Onsager's bound for 12 line charges in a quartic trap

12 classical line charges (or point vortices) move in a plane, each of charge q = 1. A pair at distance r has the energy −qq′ ln r, and the trap gives each particle ρ⁴/4 + 2ρ²/2, where ρ is its distance from the centre. Enclose the lowest energy E₀.

Bounds are rounded outwards (lower ones down, upper ones up). Gaps come from the printed bounds.

Onsager's idea is to smear each charge over a disc of radius a. By Newton's theorem that can only lower the repulsions, and it adds the self-energy q²(1/8 − ½ ln a). The result is a charged fluid, whose energy is convex in its density, so it can't lie below the fluid's equilibrium.

Averaging over the disc takes ρ² to ρ² + (1/2)a² and ρ⁴ to ρ⁴ + 2a²ρ² + (1/3)a⁴. With a = 0.45 (the best in a scan by steps of 0.01), a disc in the well W = ρ⁴/4 + 1.7975ρ²/2 thus has the true trap energy plus 0.0944156. In equilibrium Gauss's law puts the charge y = ρW′ = ρ⁴ + 1.7975ρ² within ρ, so the fluid runs from ρ = 0 to R = 1.63708, where y = 12. Its energy ∫ (−y ln ρ + W) dy is the rise of 0.1875ρ⁸ + 1.04854ρ⁶ + 1.21163ρ⁴ between them, less 72 ln R, which is 3.0700 with the unrounded edges and coefficients. Correcting 12 trap energies, and removing 12 self-energies of 0.524254, gives E₀ ≥ −4.355. These other radii do worse:
a | coefficient of ρ²/2 | outer edge | self-energy | lower bound
0.15 | 1.9775 | 1.617 | 1.0736 | −8.24
0.25 | 1.9375 | 1.621 | 0.8181 | −5.79
0.35 | 1.8775 | 1.628 | 0.6499 | −4.67
0.55 | 1.6975 | 1.649 | 0.4239 | −4.63
0.65 | 1.5775 | 1.663 | 0.3404 | −5.36
0.85 | 1.2775 | 1.698 | 0.2063 | −7.97
In every row, the inner edge is 0.

The best of 300 numerical descents gives −4.355 ≤ E₀ ≤ −4.077. Its particles lie at these ρ:
fluid | crystal | 2a | median distance to the nearest particle
0.00–1.64 | 1 at 0.00, 11 at 1.28 | 0.90 | 0.72

Overlapping discs account for 15.3% of the gap (uncertified, from unrounded values): 11 pairs within 0.90, the closest at 0.72. The rest is the smeared crystal's energy above the fluid's. Relative to Σq² = 12, the gap is 2.3%.